Effective mass along ∇x from the ground state's density, in a face-centred cubic lattice with space group Fm3̄c

In the infinite continuum, H = −∇² + (∇²√ρ)/√ρ has ground state √ρ, where

ρ = 1 + 0.3 C₁ + 0.2 C₂
C₁ = cos 4x + cos 4y + cos 4z
C₂ = cos 5x cos 3y cos z − cos 5x cos y cos 3z + cyclic

For small k along ∇x the lowest band is φ|k|². Bound φ = m/m*, which is also a mean-field condensate's superfluid fraction at this density. “+ cyclic” adds the two images, under x → y → z → x, of all the terms before it in its sum.

Bounds and percentage ranges are rounded outwards (lower limits down, upper ones up). Percentages come from the printed numbers.

For periodic u, the state √ρ exp(iκ(x + u)) has energy κ²J, where J = ⟨ρ|∇(x + u)|²⟩ is a mean over the cell. The best u is exact to order κ², so φ = min J. Subdividing the cell proves 0.09 ≤ ρ ≤ 1.91, so φ ≥ 0.09. By Cauchy–Schwarz, any conserved current also gives a lower bound. A uniform one gives φ ≥ 1/⟨1/ρ⟩ ≥ 0.75, and straight streamlines (Leggett) the mean of each line's harmonic mean, φ ≥ 0.89. At fixed x, ρ averages to 1 + 0.3 cos 4x, so the best u(x) gives the harmonic mean of that, φ ≤ 0.954.

Any u has a residual r = ∇·ρ∇(x + u), and correcting it would lower J by exactly ⟨r (−∇·ρ∇)⁻¹ r⟩. Replacing ρ there by its extremes puts the minimum between J − R/0.09 and J − R/1.91, where R = ⟨r (−∇²)⁻¹ r⟩. These twelve waves are needed, with −∇²f = tf:

wave | t | mean square
f₁ = sin 4x | 16 | 1/2
f₂ = sin 5x cos 3y cos z − sin 5x cos y cos 3z | 35 | 1/4
f₃ = sin 3x cos 5y cos z − sin 3x cos y cos 5z | 35 | 1/4
f₄ = sin x cos 5y cos 3z − sin x cos 3y cos 5z | 35 | 1/4
f₅ = sin x cos 3y cos z − sin x cos y cos 3z | 11 | 1/4
f₆ = sin x cos 5y cos z − sin x cos y cos 5z | 27 | 1/4
f₇ = sin 4x cos 4y + sin 4x cos 4z | 32 | 1/2
f₈ = sin 3x cos 5y cos 3z − sin 3x cos 3y cos 5z | 43 | 1/4
f₉ = sin 5x cos 5y cos 3z − sin 5x cos 3y cos 5z | 59 | 1/4
f₁₀ = sin 8x | 64 | 1/2
f₁₁ = sin 7x cos 5y cos z − sin 7x cos y cos 5z | 75 | 1/4
f₁₂ = sin 9x cos 3y cos z − sin 9x cos y cos 3z | 91 | 1/4

∇x·∇C₁ = −4 f₁ and ∇x·∇C₂ = −5 f₂ + 3 f₃ − f₄. So u = 0 has r = −1.2 f₁ − f₂ + 0.6 f₃ − 0.2 f₄ and R = 1.2²×(1/2)/16 + 1²×(1/4)/35 + 0.6²×(1/4)/35 + 0.2²×(1/4)/35 ≈ 0.05500, giving 0.388 ≤ φ ≤ 0.972, which gains nothing from below. Next vary u in f₁.

−∇·(C₁∇f₁) = 16 f₇ + 16 f₁₀
−∇·(C₂∇f₁) = 2 f₅ − 2 f₆ + 6 f₈ + 10 f₉ − 14 f₁₁ + 18 f₁₂

With coefficient c₁, J = 1 + 1.2 c₁ + 8 c₁². Near its minimum, u = −0.075 f₁ has J ≈ 0.955 and
r = −f₂ + 0.6 f₃ − 0.2 f₄ + 0.03 f₅ − 0.03 f₆ + 0.36 f₇ + 0.09 f₈ + 0.15 f₉ + 0.36 f₁₀ − 0.21 f₁₁ + 0.27 f₁₂.
Then R ≈ 0.0136 (its largest parts being 53% from f₂, 19% from f₃ and 15% from f₇), so 0.80 ≤ φ ≤ 0.95. The best u has the symmetry of ∇x·∇ρ, and all such waves up to a cutoff give:

symmetrized waves in u | J ≤ | φ ≥ | φ ≤ | width/(1 − φ) | time
15 with t ≤ 35 | 0.943 | 0.910 | 0.942 | 52% | 1 ms
35 with t ≤ 59 | 0.943 | 0.911 | 0.942 | 51% | 5 ms
80 with t ≤ 107 | 0.9396 | 0.9344 | 0.9394 | 8.2% | 2 ms
176 with t ≤ 184 | 0.9391 | 0.9379 | 0.9391 | 2.0% | 30 ms
389 with t ≤ 320 | 0.93898 | 0.93881 | 0.93897 | 0.26% | 30 ms

So 1.06499 ≤ m*/m ≤ 1.06518. Second order in ρ − 1 gives 1 − 0.05500, which is provably too high, by 9.8% to 11% of 1 − φ.

Changing the modulation gives:

ρ | second order | certified φ
1 + 0.15 C₁ + 0.1 C₂ | 0.9863 | [0.9859, 0.9860]
1 + 0.2 C₂ | 0.9900 | [0.9896, 0.9897]
1 + 0.3 C₁ | 0.9550 | [0.9509, 0.9511]